C₂¹¹⁺ at a bond length of 8, lowest δg state: a lower bound from the local energy, built term by term

An electron moves around two fixed nuclei on the z axis: A, of charge 6, at z = −4, and B, of charge 6, at z = 4. Its distances are a from A and b from B. E is the lowest level with angular momentum 2 about the z axis. In atomic units, without the constant Coulomb energy between A and B,
  H = −∇²/2 + V, with V = −6/a − 6/b.
A large variational calculation gives E ≈ −2.74302 (computed), and the continuum for this symmetry starts at 0. The task is to prove a lower bound without a basis set.

Use the prolate spheroidal coordinates λ = (a + b)/8 and μ = (a − b)/8, and let p = λ² − μ², so that λ ≥ 1, −1 ≤ μ ≤ 1 and V = −3λ/p. The lowest state is unique and has no nodes beyond those that its symmetry forces, so it is χ times a function of λ and μ that is even in μ, where χ = (x + iy)². As ∇²χ = 0, ∇²(χf) = χΔf, where Δf = ∇²f + 2∇χ·∇f/χ. Then
  |∇λ|² = (λ² − 1)/(16p), |∇μ|² = (1 − μ²)/(16p), ∇λ·∇μ = 0, Δλ = 3λ/(8p), Δμ = −3μ/(8p).

The local energy of φ = χ exp(−S) is
  W = Hφ/φ = V + ΔS/2 − |∇S|²/2.
For any state ψ of this form, integration by parts gives ⟨ψ|H − W|ψ⟩ = ∫|∇ψ − ψ∇φ/φ|²/2 ≥ 0, so E ≥ inf W (Barta's inequality). Here S must be finite inside the region. It may have cusps, but no kink across a surface, which would add a delta function to W. W is concave in the coefficients of S, so optimizing them is a convex problem with one constraint for each configuration, and only a few constraints are active. Adding a multiple of f to S changes W at the rate Δf/2 − ∇S·∇f. It can raise the best bound by at most its coefficient times the sum of these rates, weighted by the active constraints' Lagrange multipliers. Limits are for ε → 0⁺. Where W diverges, the constraint is that its leading coefficient is not negative, and the rates are those of that coefficient. The rates use the printed coefficients. Multipliers and optimized values are only computed. The multipliers add up to 1, apart from those where W diverges, and negligible ones are left out. “Proved” means that W ≥ the bound, with its denominators cleared, was verified rigorously for all configurations by Bernstein subdivision. Proved bounds are rounded down, and the gaps and their percentages come from the bounds and E as printed.

Start with S = αλ, for which
  W = −α²(λ² − 1)/(32p) + 3(α − 16)λ/(16p).
With α = 16, E ≥ −8 is proved, which leaves a gap of 5.3 to the computed E.
At the optimum, the active constraints are:
  (1) λ = 1.5, μ = 1 (on the axis, 2.0 from B): W = −α²/32 + 9α/40 − 18/5, multiplier 1
  (2) λ = 1 + ε, μ = 1 (at B): εW → 3α/32 − 3/2, multiplier 8.3

Each new term comes from a scan of simple ones, with constants sized from the variational wave function. Every candidate in turn is added, with all the coefficients roughly optimized, and one is picked by how much of the gap it closes, with a penalty for a long Δf. The other candidates shown are sampled afterwards, favouring those that gain, but leaving out any that beat it or nearly tie. Pairs of the candidates shown are tried too, though some may be skipped. A pair is kept only if it looks clearly better than those tried that include the term picked and have no tiny coefficient. The search also tries dropping a term that it added earlier, or changing any constant in it. These tries are reported only when they are adopted.

Round 1. About 35 candidates are tried for a term βf, including these:
  f = μ⁶, Δf = 3(5μ⁴ − 11μ⁶)/(8p).
  f = ln(4 + μ) + ln(4 − μ), Δf = (−6μ/(4 + μ) − (1 − μ²)/(4 + μ)² + 6μ/(4 − μ) − (1 − μ²)/(4 − μ)²)/(16p).
  f = ln(1 + λ), Δf = (6λ/(1 + λ) − (λ² − 1)/(1 + λ)²)/(16p).
  f = ln(2 − μ²), Δf = (2(7μ² − 1)/(2 − μ²) + 4(μ⁴ − μ²)/(2 − μ²)²)/(16p).
  f = ln(2 + μ²), Δf = (2(1 − 7μ²)/(2 + μ²) + 4(μ⁴ − μ²)/(2 + μ²)²)/(16p).
With all the coefficients optimized again:
  f | rates at (1), (2) | weighted sum | best β | bound
  μ⁶ | −0.9, −0.56 | −5.5 | −2.4 | −3.29
  ln(4 + μ) + ln(4 − μ) | 0.02, 0.013 | 0.13 | 68 | −2.87
  ln(1 + λ) | −0.32, 0.047 | 0.070 | no gain (meaning under about 1% of what is left to gain)
  ln(2 − μ²) | 0.3, 0.19 | 1.9 | 5.5 | −2.98
  ln(2 + μ²) | −0.1, −0.063 | −0.62 | −12 | −2.80
Keep ln(2 + μ²), so that S = αλ + β ln(2 + μ²).
With β = −12 and α = 8.4, E ≥ −2.801 is proved, which leaves a gap of 0.058.
At the optimum, the active constraint is:
  (1) λ = 1.194, μ = 0.83 (1.5 from B): multiplier 1

Round 2. About 30 candidates are tried for a term γf, including these:
  f = μ²/(0.2 + μ²), Δf = (2(1 − 7μ²)/(0.2 + μ²) + 2(11μ⁴ − 5μ²)/(0.2 + μ²)² + 8(μ⁴ − μ⁶)/(0.2 + μ²)³)/(16p).
  f = ln(λ), Δf = (1/λ² + 5)/(16p).
  f = ln(0.2 + μ²), Δf = (2(1 − 7μ²)/(0.2 + μ²) + 4(μ⁴ − μ²)/(0.2 + μ²)²)/(16p).
  f = ln(0.5 + λ), Δf = (6λ/(0.5 + λ) − (λ² − 1)/(0.5 + λ)²)/(16p).
  f = λ², Δf = (7λ² − 1)/(8p). It makes ε²W → −γ²/8 at λ = 1/ε + 1, μ = 0, so γ = 0.
Two more from the sample are left out, because their weighted sums of rates are unreliable.
With all the coefficients optimized again:
  f | rate at (1) | best γ | bound
  μ²/(0.2 + μ²) | −0.021 | −2.4 | −2.757
  ln(λ) | −0.012 | −0.70 | −2.791
  ln(0.2 + μ²) | −0.046 | −1.3 | −2.762
  ln(0.5 + λ) | −0.0060 | −1.5 | −2.791
Keep μ²/(0.2 + μ²), so that S = αλ + β ln(2 + μ²) + γμ²/(0.2 + μ²).
With γ = −2.42, β = −10.76 and α = 8.3, E ≥ −2.7574 is proved, which leaves a gap of 0.014.
At the optimum, the active constraints are:
  (1) λ = 1.197, μ = 0.83 (1.5 from B): multiplier 0.94
  (2) λ = 1.195, μ = 0.26 (3.7 from B): multiplier 0.06

Round 3. About 25 candidates are tried for a term δf, including these:
  f = λμ², Δf = (λ − 4λμ²)/(8p).
  f = μ²/(1 + λ), Δf = (2(1 − 7μ²)/(1 + λ) − 6λμ²/(1 + λ)² + 2μ²(λ² − 1)/(1 + λ)³)/(16p).
  f = μ²/(0.5 + λ), Δf = (2(1 − 7μ²)/(0.5 + λ) − 6λμ²/(0.5 + λ)² + 2μ²(λ² − 1)/(0.5 + λ)³)/(16p).
  f = 1/λ, Δf = −(1/λ³ + 2/λ)/(8p).
  f = ln(0.5 + λ).
  f = λ². It makes ε²W → −δ²/8 at λ = 1/ε + 1, μ = 0, so δ = 0.
  f = ln(5 + λ²), Δf = (2(7λ² − 1)/(5 + λ²) + 4(λ² − λ⁴)/(5 + λ²)²)/(16p).
With all the coefficients optimized again:
  f | rates at (1), (2) | weighted sum | best δ | bound
  λμ² | 0.013, 0.19 | 0.024 | 0.091 | −2.7564
  μ²/(1 + λ) | 0.0075, 0.074 | 0.011 | 0.39 | −2.7553
  μ²/(0.5 + λ) | 0.012, 0.096 | 0.017 | 0.26 | −2.7551
  1/λ | 0.021, 0.010 | 0.020 | 0.39 | −2.7494
  ln(0.5 + λ) | −0.0064, −0.0025 | −0.0062 | −1.5 | −2.7479
  ln(5 + λ²) | 0.0031, 0.0023 | 0.0031 | 3.0 | −2.7481
Keep ln(0.5 + λ), so that S = αλ + β ln(2 + μ²) + γμ²/(0.2 + μ²) + δ ln(0.5 + λ).
With δ = −1.52, γ = −2.42, β = −10.714 and α = 9.208, E ≥ −2.7481 is proved, which leaves a gap of 0.0051.
At the optimum, the active constraints are:
  (1) λ = 1.251, μ = 0.83 (1.7 from B): multiplier 0.84
  (2) λ = 1, μ = 0.83 (between A and B, 0.68 from B): multiplier 0.1
  (3) λ = 1.254, μ = 0.26 (4.0 from B): multiplier 0.06
Constraint (2) lies on λ = 1, where
  W = (3α + 2δ − 48)/(16(1 − μ²)) − 3γμ²/(8(1 − μ²)(0.2 + μ²)) + 3γμ⁴/(8(1 − μ²)(0.2 + μ²)²) − 3βμ²/(8(1 − μ²)(2 + μ²)) + γ/(16(0.2 + μ²)) − 5γμ²/(16(0.2 + μ²)²) + γμ⁴/(4(0.2 + μ²)³) + β/(16(2 + μ²)) − βμ²/(8(2 + μ²)²) − (2γμ/(0.2 + μ²) − 2γμ³/(0.2 + μ²)² + 2βμ/(2 + μ²))²/32.

Round 4. About 16 candidates are tried for a term ηf, including these:
  f = ln(1 + λ + μ) + ln(1 + λ − μ), Δf = (6(λ − μ)/(1 + λ + μ) + (μ² − λ²)/(1 + λ + μ)² + 6(λ + μ)/(1 + λ − μ) + (μ² − λ²)/(1 + λ − μ)²)/(16p).
  f = μ²/(0.5 + μ²), Δf = (1 − 13μ² − 6μ⁴)/(4(1 + 2μ²)³(λ² − μ²)).
  f = μ⁶.
  f = μ²/(3 + λ), Δf = (2(1 − 7μ²)/(3 + λ) − 6λμ²/(3 + λ)² + 2μ²(λ² − 1)/(3 + λ)³)/(16p).
  f = ln(2 − μ²).
  f = λμ².
  f = ln(λ² + μ²), Δf = (2 + 5λ² + 5μ²)/(8(λ² + μ²)²).
With all the coefficients optimized again:
  f | rates at (1), (2), (3) | weighted sum | best η | bound
  ln(1 + λ + μ) + ln(1 + λ − μ) | −0.086, 0.71, −0.072 | −0.0056 | −0.063 | −2.7478
  μ²/(0.5 + μ²) | −0.015, −0.043, 0.20 | −0.0049 | −0.50 | −2.7453
  μ⁶ | 0.14, 0.39, 0.0041 | 0.16 | 0.010 | −2.7468
  μ²/(3 + λ) | 0.0050, −0.020, 0.035 | 0.0043 | 0.32 | −2.7474
  ln(2 − μ²) | −0.024, −0.068, −0.077 | −0.032 | −0.059 | −2.7468
  λμ² | −0.037, 0.44, 0.18 | 0.024 | 0.021 | −2.7478
  ln(λ² + μ²) | −0.0852, 0.698, 0.00995 | −0.0012 | no gain
Keep μ²/(0.5 + μ²), so that S = αλ + β ln(2 + μ²) + γμ²/(0.2 + μ²) + δ ln(0.5 + λ) + ημ²/(0.5 + μ²).
With η = −0.5, δ = −1.52, γ = −2.117, β = −10.502 and α = 9.202, E ≥ −2.7454 is proved, which leaves a gap of 0.0024.
At the optimum, the active constraints are:
  (1) λ = 1.252, μ = 0.77 (1.9 from B): multiplier 0.68
  (2) λ = 1.25, μ = 1 (on the axis, 1.0 from B): multiplier 0.16
  (3) λ = 1, μ = 0.77 (between A and B, 0.92 from B): multiplier 0.13
  (4) λ = 1.25, μ = 0.3 (3.8 from B): multiplier 0.03
Constraint (2) lies on μ = 1, where
  W = 3δλ/(16(0.5 + λ)(λ² − 1)) − δ/(32(0.5 + λ)²) − (12β + 5γ + 8η)/(96(λ² − 1)) + 3(α − 16)λ/(16(λ² − 1)) − (α + δ/(0.5 + λ))²/32.

Round 5. About 13 candidates are tried for a term ζf, including these:
  f = μ⁶.
  f = μ⁴/λ², Δf = 3(2μ²/λ² − μ⁴/λ⁴ − 7μ⁴/λ²)/(8p).
  f = ln(λ² + μ²).
  f = 1/λ², Δf = −3(1/λ⁴ + 1/λ²)/(8p).
With all the coefficients optimized again:
  f | rates at (1), (2), (3), (4) | weighted sum | best ζ | bound
  μ⁶ | 0.22, −2, 0.52, 0.0078 | −0.10 | −0.021 | −2.74347
  μ⁴/λ² | 0.156, −0.670, 0.118, 0.0285 | 0.015 | no gain
  ln(λ² + μ²) | −0.0388, −0.367, 0.704, 0.0246 | 0.0072 | no gain
  1/λ² | 0.11, 0.18, −0.92, 0.070 | −0.014 | −0.015 | −2.74510
Keep μ⁶, so that S = αλ + β ln(2 + μ²) + γμ²/(0.2 + μ²) + δ ln(0.5 + λ) + ημ²/(0.5 + μ²) + ζμ⁶.
With ζ = −0.021, η = −1.3, δ = −1.52, γ = −1.61, β = −9.9987 and α = 9.1979, E ≥ −2.74349 is proved, which leaves a gap of 0.00047.
At the optimum, the active constraints are:
  (1) λ = 1.252, μ = 0.78 (1.9 from B): multiplier 0.73
  (2) λ = 1.25, μ = 0.93 (1.3 from B): multiplier 0.12
  (3) λ = 1.25, μ = 0.5 (3.0 from B): multiplier 0.11
  (4) λ = 1, μ = 0.93 (between A and B, 0.28 from B): multiplier 0.04

Round 6. About 9 candidates are tried for a term κf, including these:
  f = 1/λ².
  f = ln(1.1 − μ²), Δf = (2(7μ² − 1)/(1.1 − μ²) + 4(μ⁴ − μ²)/(1.1 − μ²)²)/(16p).
  f = μ⁴/λ².
The rates are left out, because not all their weighted sums are reliable.
With all the coefficients optimized again:
  f | best κ | bound
  1/λ² | −0.015 | −2.74328
  ln(1.1 − μ²) | no gain
  μ⁴/λ² | no gain
Keep 1/λ², so that S = αλ + β ln(2 + μ²) + γμ²/(0.2 + μ²) + δ ln(0.5 + λ) + ημ²/(0.5 + μ²) + ζμ⁶ + κ/λ².
With κ = −0.015, ζ = −0.021, η = −1.3, δ = −1.673, γ = −1.6097, β = −9.9984 and α = 9.2708, E ≥ −2.7433 is proved, which leaves a gap of 0.00028.

In all, S = 9.2708λ − 9.9984 ln(2 + μ²) − 1.6097μ²/(0.2 + μ²) − 1.673 ln(0.5 + λ) − 1.3μ²/(0.5 + μ²) − 0.021μ⁶ − 0.015/λ²
gives E ≥ −2.7433. The gap is 0.0053% of the first one, and 0.010% of the binding energy. Optimized, all the terms give −2.74328, and leaving out one that was added earlier would give:
  without ln(2 + μ²): −2.773
  without μ²/(0.2 + μ²): −2.7457
  without ln(0.5 + λ): −2.7458
  without μ²/(0.5 + μ²): −2.7466
  without μ⁶: −2.7451